Bose–Hubbard model on the square bilayer at fixed chemical potential: moment bootstrap

Each site of the infinite square bilayer (one layer directly above the other) holds any number of bosons, n = b†b. A site has 4 in-plane bonds and 1 interlayer bond.
H = −Σ_in-plane (b_i†b_j + h.c.) − Σ_interlayer (b_i†b_j + h.c.) + 15 Σ n_i(n_i − 1) − 20 Σ n_i.
Bound e, the lowest energy per site over all particle numbers.

Bounds and proved ranges are rounded outwards (lower ends down, upper ends up). Gaps come from the rounded bounds.

For a first lower bound, dropping (b_i − b_j)†(b_i − b_j) ≥ 0 from every bond leaves 15n(n − 1) − 25n on each site. For n = 0, 1, 2, … this convex function starts 0, −25, −20, 15, so e ≥ −25.

Trial states give the upper bounds −20.181 from a mean-field product with ⟨n⟩ = 1.10 and |⟨b⟩| = 0.58; −20.264 from a product of clusters of 4 sites. A pair gas starts from n = 1 everywhere, with energy −20. Exciting a bond to the normalized first-order correction to its two sites costs Δ = 30, with matrix element τ = 2 on in-plane and interlayer bonds. Let ψ be the square root of a distribution that excites disjoint bonds with weight y² each, y = 0.064. As ψ ≥ 0 and no off-diagonal element of H is positive, other hops can be dropped, and a bond that is excited with probability w adds at most w(Δ − 2τ/y). The monomer–dimer recursion gives w ≥ 0.003951. With 2 and 1/2 bonds per site that adds at most −0.321, so e ≤ −20.321.

The bootstrap works with the moments of a large periodic lattice's ground state, which stays a ground state when averaged over the space group, complex conjugation and the global phase. Let 1 be a neighbour of site 0 across an in-plane bond and 2 be a neighbour across an interlayer bond, and average over the choices. Then
e = −20⟨n⟩ + 15⟨b†²b²⟩ − 4⟨b₀†b₁⟩ − ⟨b₀†b₂⟩.
Minimizing this under constraints that the ground state obeys gives a lower bound. For any operators O, the matrix ⟨O†O′⟩ is positive (positivity), and ⟨[H, O]⟩ = 0 (stationarity). As no O can lower the energy, the matrix G(O, O′) = ½⟨O†[H, O′] + O′†[H, O]⟩ is positive too (stability). For example,
G(b, b) = 20⟨n⟩ − 30⟨b†²b²⟩ + 4⟨b₀†b₁⟩ + ⟨b₀†b₂⟩
G(b†, b†) = −20 + 40⟨n⟩ + 30⟨b†²b²⟩ − 4⟨b₀†b₁⟩ − ⟨b₀†b₂⟩
G(n, n) = 4⟨b₀†b₁⟩ + ⟨b₀†b₂⟩
G(b², b²) = 10⟨b†²b²⟩ − 60⟨b†³b³⟩ + 8⟨b₀†²b₀b₁⟩ + 2⟨b₀†²b₀b₂⟩
G(b†b², b†b²) = −10⟨b†²b²⟩ − 70⟨b†³b³⟩ − 30⟨b†⁴b⁴⟩ + 8⟨b₀†²b₀b₁⟩ + 2⟨b₀†²b₀b₂⟩ + 4⟨b₀†³b₀²b₁⟩ + ⟨b₀†³b₀²b₂⟩
G(b†², b†²) = −20 + 320⟨n⟩ + 350⟨b†²b²⟩ + 60⟨b†³b³⟩ − 16⟨b₀†b₁⟩ − 4⟨b₀†b₂⟩ − 8⟨b₀†²b₀b₁⟩ − 2⟨b₀†²b₀b₂⟩
G(b, b†b²) = −10⟨b†²b²⟩ − 30⟨b†³b³⟩ + 4⟨b₀†²b₀b₁⟩ + ⟨b₀†²b₀b₂⟩

The first rung is positivity for the operators 1, b₀², b₀³, and b, b† and n on site 0 and its 5 neighbours. Later rungs add stationarity and stability, which grow with the moments in use, and these groups of operators with their adjoints (not counting any that the first rung has):
hops (10 operators): b_i†b_j, n_j on bonds at site 0
far (24 operators): b within two steps
cubics (52 operators): b_i, n_i b_i, n_i b_j, b_i†b_j² on the hops' bonds
pairs (21 operators): b_i², b_i b_j there
quartics (31 operators): b_i†²b_i², b_i†²b_i b_j, n_i n_j there
integers: ⟨O†(n₀ − m)(n₀ − m − 1)O′⟩ is positive, for m = 0…3 and O of degree 2 or less
Each dual certificate is checked in interval arithmetic. Its residual is controlled by a priori bounds ⟨b†ᵏbᵏ⟩ ≤ 1.9, 1.6, 0.64, 0.26, … for k = 1, 2, …, which follow from G(bᵏ, bᵏ) ≥ 0.

Each row keeps the earlier constraints. Where there was a choice, the first column shows the gap that each candidate would leave, and the best was taken. Gaps to −20.321 are relative to the size of the best trial state's retained hopping energy, which is 0.617.
gap if added | added | moments | largest matrix | e ≥ | gap | seconds (other candidates excluded)
– | first rung | 13 | 7 | −26.667 | 1029% | 0.03
– | stationarity and stability | 22 | 7 | −26.667 | 1029% | 0.02
hops 235%, far 1029%, cubics 327%, pairs 1029%, quartics 505%, integers 758% | hops | 108 | 17 | −21.773 | 235% | 0.04
far 235%, cubics 213%, pairs 234%, quartics 75%, integers 235%* | quartics | 253 | 48 | −20.781 | 75% | 0.2
far 75%, cubics 66%, pairs 75%, integers 72% | cubics | 676 | 48 | −20.726 | 66% | 1
far 60%, pairs 66%, integers 62% | far | 887 | 48 | −20.693 | 60% | 3
pairs 60%, integers 56% | integers | 887 | 48 | −20.665 | 56% | 3
– | pairs | 887 | 48 | −20.663 | 55% | 3
The last rung has 86 stationarity equations. Its gap is 206% without stability, 111%* without quartics, 74% without hops, 71% without cubics, 62% without far, 60% without integers, 58% without stationarity and 56% without pairs. An asterisk means that the solver stalled short of the optimum, and the entry is the best that was certified with those constraints or some of them.

Some optimal moments of the first and last rungs follow. They are uncertified, and quantities at an optimum use their unrounded values. Extremizing a moment on the last rung, with the energy held below the best trial state's, proves a range for it. A dash marks a first-rung moment that isn't in e.
moment | first rung | last rung | proved range
⟨n⟩ | 1.33 | 1.13 | 0.99 to 1.22
⟨b†²b²⟩ | 0.44 | 0.30 | 0.01 to 0.48
⟨b₀†b₁⟩ | 1.33 | 0.51 | 0.11 to 0.69
⟨b₀†b₂⟩ | 1.33 | 0.51 | 0.05 to 0.70
⟨n₀n₁⟩ | – | 1.24 | 0.98 to 1.44
⟨b†³b³⟩ | – | 0.004 | −0.001 to 0.015
At the last optimum, G(b, b†b²)² ≤ G(b, b) G(b†b², b†b²) reads 1.08² ≤ 16.2 × 0.850. The bounds leave open whether the density is exactly 1. In all, −20.663 ≤ e ≤ −20.321. Fitted to the last rung's moments, the operator A ≈ b₀ + 4.89n₀b₀ − 0.47 Σ_in-plane b_j − 0.56 Σ_interlayer b_j + 0.16n₀ Σ_in-plane b_j + 0.14n₀ Σ_interlayer b_j − 0.65 Σ_in-plane n_j b_j − 1.38 Σ_interlayer n_j b_j has ⟨A†A⟩ = 0.022 before rounding, against 1.1 for its first term alone, so its square is a nearly tight constraint.

With stationarity, stability, hops, quartics and cubics added, at other chemical potentials:
coefficient of Σ n | e ≥ | trial state's e | ⟨n⟩
−5 | −5.78 | −5.32 | 0.73 to 1.01
−25/2 | −13.09 | −12.82 | 0.93 to 1.05
−55/2 | −30.55 | −29.73 | 1.22 to 1.73
−35 | −43.27 | −41.96 | 1.53 to 2.02